Be³⁺ in a magic-angle cone with a harmonic potential: Temple and Lehmann bounds

In atomic units, H = −½∇² − 4/r + 0.03125r² acts in the 3D continuum region r < 4, cos θ > 1/√3, with ψ = 0 at r = 4 and ψ = 0 on the cone. Enclose E, the lowest level with the angular factor 3cos²θ − 1. Levels are counted within that sector.

Bounds, including intermediate ones, are rounded outwards (lower ones down, upper ones up). Gaps and percentages come from the printed numbers.

If E < ρ ≤ E₂, the second level, then (H − E)(H − ρ) ≥ 0. That gives Temple's E ≥ ⟨H⟩ − variance/(ρ − ⟨H⟩) whenever ⟨H⟩ < ρ. The term 0.03125r² is at least 0. Removing the wall at r = 4 lowers every level, to the Coulomb level n = 2 + 2 = 4, so E₂ ≥ −4²/(2·4²) = −0.5000. A share 0.59 of the kinetic energy holds −4/r above its level n = 3, −(8/9)/0.59. The other 0.41 sees the empty cavity, whose second level exceeds 2.584, so E₂ ≥ 0.41·2.584 − (8/9)/0.59 ≥ −0.4472. The tangent 4/r ≤ (21/8)/r² + 32/21 turns the empty cavity's Bessel order 5/2 into 1. That function's second positive zero exceeds 7.015, so E₂ ≥ 7.015²/32 − 32/21 ≥ 0.01401. Rounding down, take ρ = 0.

The angular factor is an eigenfunction of the angular Laplacian with eigenvalue −6. Put r = 4x and write the radial function as r² f(x). On 0 < x < 1,
  Hf = [−x f″ − 6f′ − (32 − 16x³)f]/(32x).
The measure is x⁶ dx, and f needs f(1) = 0. The first four basis functions are
  f₁ = 1 − x,  Hf₁ = −(13/16)/x + 1 + ½x² − ½x³
  f₂ = x − x²,  Hf₂ = −(3/16)/x − 9/16 + x + ½x³ − ½x⁴
  f₃ = x² − x³,  Hf₃ = −7/16 − (1/4)x + x² + ½x⁴ − ½x⁵
  f₄ = x³ − x⁴,  Hf₄ = −(3/4)x + (1/8)x² + x³ + ½x⁵ − ½x⁶
i, j | ⟨fᵢ, fⱼ⟩ | ⟨fᵢ, Hfⱼ⟩ | ⟨Hfᵢ, Hfⱼ⟩
1, 1 | 1/252 | −53/110880 | 48119/11531520
1, 2 | 1/360 | 61/443520 | 20023/4612608
2, 2 | 1/495 | 1537/2882880 | 56101/11531520
1, 3 | 1/495 | 337/823680 | 105169/23063040
2, 3 | 1/660 | 89/128128 | 61583/11531520
3, 3 | 1/858 | 233/288288 | 589961/98017920
1, 4 | 1/660 | 751/1441440 | 219799/46126080
2, 4 | 1/858 | 179/240240 | 115361/20106240
3, 4 | 1/1092 | 67/80080 | 860179/130690560
4, 4 | 1/1365 | 2339/2722720 | 969781/133024320

Alone, f₁ has ⟨H⟩ = −53/440 ≈ −0.120455 and variance 1.037042. Subtracting 1.037042/0.120455 ≈ 8.609 gives E ≥ −8.73.
The 2×2 secular equation 768768ε² − 986912ε − 700061 = 0 has roots −0.50818 and 1.7920 (rounded up), so E ≤ −0.50818. Lehmann's vector, which maximizes the Temple bound, is near
  f = 5f₁ − 4f₂ = 5 − 9x + 4x²,
  Hf = −(53/16)/x + 29/4 − 4x + (5/2)x² − (9/2)x³ + 2x⁴,
with ⟨H⟩ = −12859/29432 ≈ −0.437 and variance 0.2266. Subtracting 0.2266/0.437 ≈ 0.519 gives E ≥ −0.956.
The 3×3 secular equation ε³ − 5.21016ε² + 0.277117ε + 2.40004 ≈ 0 has roots −0.61836, 0.76679 and 5.0618 (rounded up), so E ≤ −0.61836. Lehmann's vector is near
  f = 13f₁ − 23f₂ + 11f₃ = 13 − 36x + 34x² − 11x³,
  Hf = −(25/4)/x + 169/8 − (103/4)x + (35/2)x² − 18x³ + 17x⁴ − (11/2)x⁵,
with ⟨H⟩ = −25457/43744 ≈ −0.5820 and variance 0.09451. Subtracting 0.09451/0.582 ≈ 0.1624 gives E ≥ −0.745.
The 4×4 secular equation ε⁴ − 12.82563ε³ + 26.78423ε² + 5.532054ε − 10.94967 ≈ 0 has roots −0.63976, 0.62533, 2.6989 and 10.142 (rounded up), so E ≤ −0.63976. Lehmann's vector is near
  f = 31f₁ − 86f₂ + 86f₃ − 30f₄ = 31 − 117x + 172x² − 116x³ + 30x⁴,
  Hf = −(145/16)/x + 167/4 − 85x + (391/4)x² − (177/2)x³ + 86x⁴ − 58x⁵ + 15x⁶,
with ⟨H⟩ = −1459/2312 ≈ −0.6311 and variance 0.02427. Subtracting 0.02427/0.6311 ≈ 0.0385 gives E ≥ −0.6696.

More polynomials close the gap, which is given relative to Δ = E₂ − E ≈ 1.26:
functions | Ritz upper | Temple with Ritz's vector | Lehmann lower | gap/Δ | seconds
1 | −0.1 | −8.8 | −8.8 | 6.9 | 0.001
2 | −0.50 | −1.55 | −0.94 | 0.35 | 0.003
3 | −0.61 | −0.96 | −0.73 | 0.095 | 0.003
4 | −0.639 | −0.703 | −0.666 | 0.021 | 0.005
6 | −0.64210 | −0.64245 | −0.64227 | 1.3e-4 | 0.008
8 | −0.64211260 | −0.64211316 | −0.64211284 | 1.9e-7 | 0.01
11 | −0.6421126065239 | −0.6421126065366 | −0.6421126065287 | 3.8e-12 | 0.02

The lower bound that each floor gives, with four functions (the last is min Hψ/ψ for a polynomial with one node):
floor | ρ | Lehmann
free atom | −0.5 | −0.7669
shared kinetic energy | −0.4472 | −0.7314
inverse-square tangent | 0.01401 | −0.6651
local energy | 0.61 | −0.6443
At ρ = 0, raising the lower bound from −0.666 to −0.6421126065287 closes 88% of the 4-function gap.

The sector's lowest level of H + gr² is concave in g, with slope ⟨r²⟩. Local-energy bounds put it above −0.637661 at g = 0.001, above −0.646576 at g = −0.001 and below −0.642112 at g = 0. The two chords give 4.451 ≤ ⟨r²⟩ ≤ 4.464.